Building the Kantorovich potential of five electrons on 13 sites of a square lattice

A finite lattice model has five electrons, at most one per site. The sites are A (1,0), B (2,0), C (0,1), D (1,1), E (2,1), F (0,2), G (1,2), H (2,2), J (3,2), K (0,3), L (1,3), M (2,3), P (3,3):

    A B
  C D E
  F G H J
  K L M P

The Coulomb pair energy 120/r is rounded to w = 120, 85, 60, 54, 42, 40, 38, 33 at squared distances r² = 1, 2, 4, 5, 8, 9, 10, 13. The mean occupations are ρ = A 0.2, B 0.3, C 0.2, D 0.3, E 0.5, F 0.2, G 0.3, H 0.6, J 0.9, K 0.2, L 0.3, M 0.4, P 0.6. A plan is a mixture of configurations (lists of occupied sites) with these means, and V is the least mean repulsion of any plan. No quantum state with these occupations has less.

The pair energies are
    B  C   D   E   F   G   H   J   K   L   M   P
A 120 85 120  85  54  60  54  42  38  40  38  33
B     54  85 120  42  54  60  54  33  38  40  38
C        120  60 120  85  54  38  60  54  42  33
D            120  85 120  85  54  54  60  54  42
E                 54  85 120  85  42  54  60  54
F                    120  60  40 120  85  54  38
G                        120  60  85 120  85  54
H                            120  54  85 120  85
J                                 38  54  85 120
K                                    120  60  40
L                                        120  60
M                                            120

Given any potential u on the sites, call a configuration's repulsion minus its sum of u its net energy. If c is the lowest of the 1287 net energies, averaging gives V ≥ c + Σ u_i ρ_i. Start from the Hartree potential Σ_{j≠i} w_ij ρ_j, rounded: u = A 285, B 286, C 280, D 362, E 367, F 302, G 393, H 416, J 319, K 267, L 336, M 379, P 321. The lowest is BDHLP, with c = 638 − 286 − 362 − 416 − 336 − 321 = −1083, so V ≥ −1083 + 1704.3 = 621.3.

If every lowest configuration has at most k electrons in a set S, but ρ(S) > k, raising u on S by δ gains δ(ρ(S) − k), until a fuller configuration ties. Each step scans many sets for an S with a large gain. It lists the configurations that are lowest, then one that ties with them soonest and its present net energy.
1. S = EHJ has ρ = 2 but gets 1 from BDHLP. CEHLP has 2 there, at 659 − 280 − 367 − 416 − 336 − 321 = −1061, so δ = 22. Now u = (285, 286, 280, 362, 389, 302, 393, 438, 341, 267, 336, 379, 321), c = −1105, V ≥ 643.3.
2. S = JP has ρ = 1.5 but gets 1 from BDHLP, CEHLP. CEJLP has 2 there, at 612 − 280 − 389 − 341 − 336 − 321 = −1055, so δ = 50. Now u = (285, 286, 280, 362, 389, 302, 393, 438, 391, 267, 336, 379, 371), c = −1155, V ≥ 668.3.
3. S = BEHJ has ρ = 2.3 but gets 2 from BDHLP, CEHLP, CEJLP. BFHJP has 3 there, at 657 − 286 − 302 − 438 − 391 − 371 = −1131, so δ = 24. Now u = (285, 310, 280, 362, 413, 302, 393, 462, 415, 267, 336, 379, 371), c = −1203, V ≥ 675.5.
4. S = CDHJKM has ρ = 2.6 but gets 2 from BDHLP, BFHJP, CEHLP, CEJLP. BDHKP has 3 there, at 576 − 310 − 362 − 462 − 267 − 371 = −1196, so δ = 7. Now u = (285, 310, 287, 369, 413, 302, 393, 469, 422, 274, 336, 386, 371), c = −1217, V ≥ 679.7.
5. S = AHJKLM has ρ = 2.6 but gets 2 from BDHKP, BDHLP, BFHJP, CEHLP, CEJLP. AEGJM has 3 there, at 685 − 285 − 413 − 393 − 422 − 386 = −1214, so δ = 3. Now u = (288, 310, 287, 369, 413, 302, 393, 472, 425, 277, 339, 389, 371), c = −1223, V ≥ 681.5.
6. S = GHJLMP has ρ = 3.1 but gets at most 3 from AEGJM, BDHKP, BDHLP, BFHJM, BFHJP, CEHLP, CEJLP. DHJLP has 4 there, at 765 − 369 − 472 − 425 − 339 − 371 = −1211, so δ = 12. Now u = (288, 310, 287, 369, 413, 302, 405, 484, 437, 277, 351, 401, 383), c = −1259, V ≥ 682.7.
7. S = BEGHJKLMP has ρ = 4.1 but gets 4 from AEGJM, BDHLP, BFHJM, BFHJP, CEHLP, CEJLP, DHJLP. BGHJP has 5 there, at 765 − 310 − 405 − 484 − 437 − 383 = −1254, so δ = 5. Now u = (288, 315, 287, 369, 418, 302, 410, 489, 442, 282, 356, 406, 388), c = −1279, V ≥ 683.2.
8. S = K has ρ = 0.2 but gets none from AEGJM, BDHLP, BFHJM, BFHJP, BGHJP, CEHLP, CEJLP, DHJLP. DHJKP has 1 there, at 692 − 369 − 489 − 442 − 282 − 388 = −1278, so δ = 1. Now u = (288, 315, 287, 369, 418, 302, 410, 489, 442, 283, 356, 406, 388), c = −1279, V ≥ 683.4.

No set is short now, yet the lowest configurations still can't be mixed into ρ. Maximizing over all potentials at once, a linear program, gives u = (282, 318, 278, 369, 435, 287, 395, 497, 450, 271, 344, 423, 405), c = −1300 and V ≥ 684.3. Its lowest configurations do yield a plan, which attains that bound:
probability | configuration | repulsion | sum of u
0.2 | AEGJM | 85 + 60 + 42 + 38 + 85 + 85 + 60 + 60 + 85 + 85 = 685 | 1985
0.2 | BFHJM | 42 + 60 + 54 + 40 + 60 + 40 + 54 + 120 + 120 + 85 = 675 | 1975
0.2 | DHJKP | 85 + 54 + 54 + 42 + 120 + 54 + 85 + 38 + 120 + 40 = 692 | 1992
0.1 | BGHJP | 54 + 60 + 54 + 38 + 120 + 60 + 54 + 120 + 85 + 120 = 765 | 2065
0.1 | CEHLP | 60 + 54 + 54 + 33 + 120 + 54 + 54 + 85 + 85 + 60 = 659 | 1959
0.1 | CEJLP | 60 + 38 + 54 + 33 + 85 + 54 + 54 + 54 + 120 + 60 = 612 | 1912
0.1 | DEJLP | 120 + 54 + 60 + 42 + 85 + 54 + 54 + 54 + 120 + 60 = 703 | 2003
Hence V = 0.2·685 + 0.2·675 + 0.2·692 + 0.1·765 + 0.1·659 + 0.1·612 + 0.1·703 = 684.3, which is 167.75 below the mean field, Σ_{i<j} w_ij ρ_i ρ_j = 852.05. Relative to that 167.75, the gap was 38% initially, 9.5% after step 2, 2.7% after step 4, 0.95% after step 6 and 0.54% after step 8.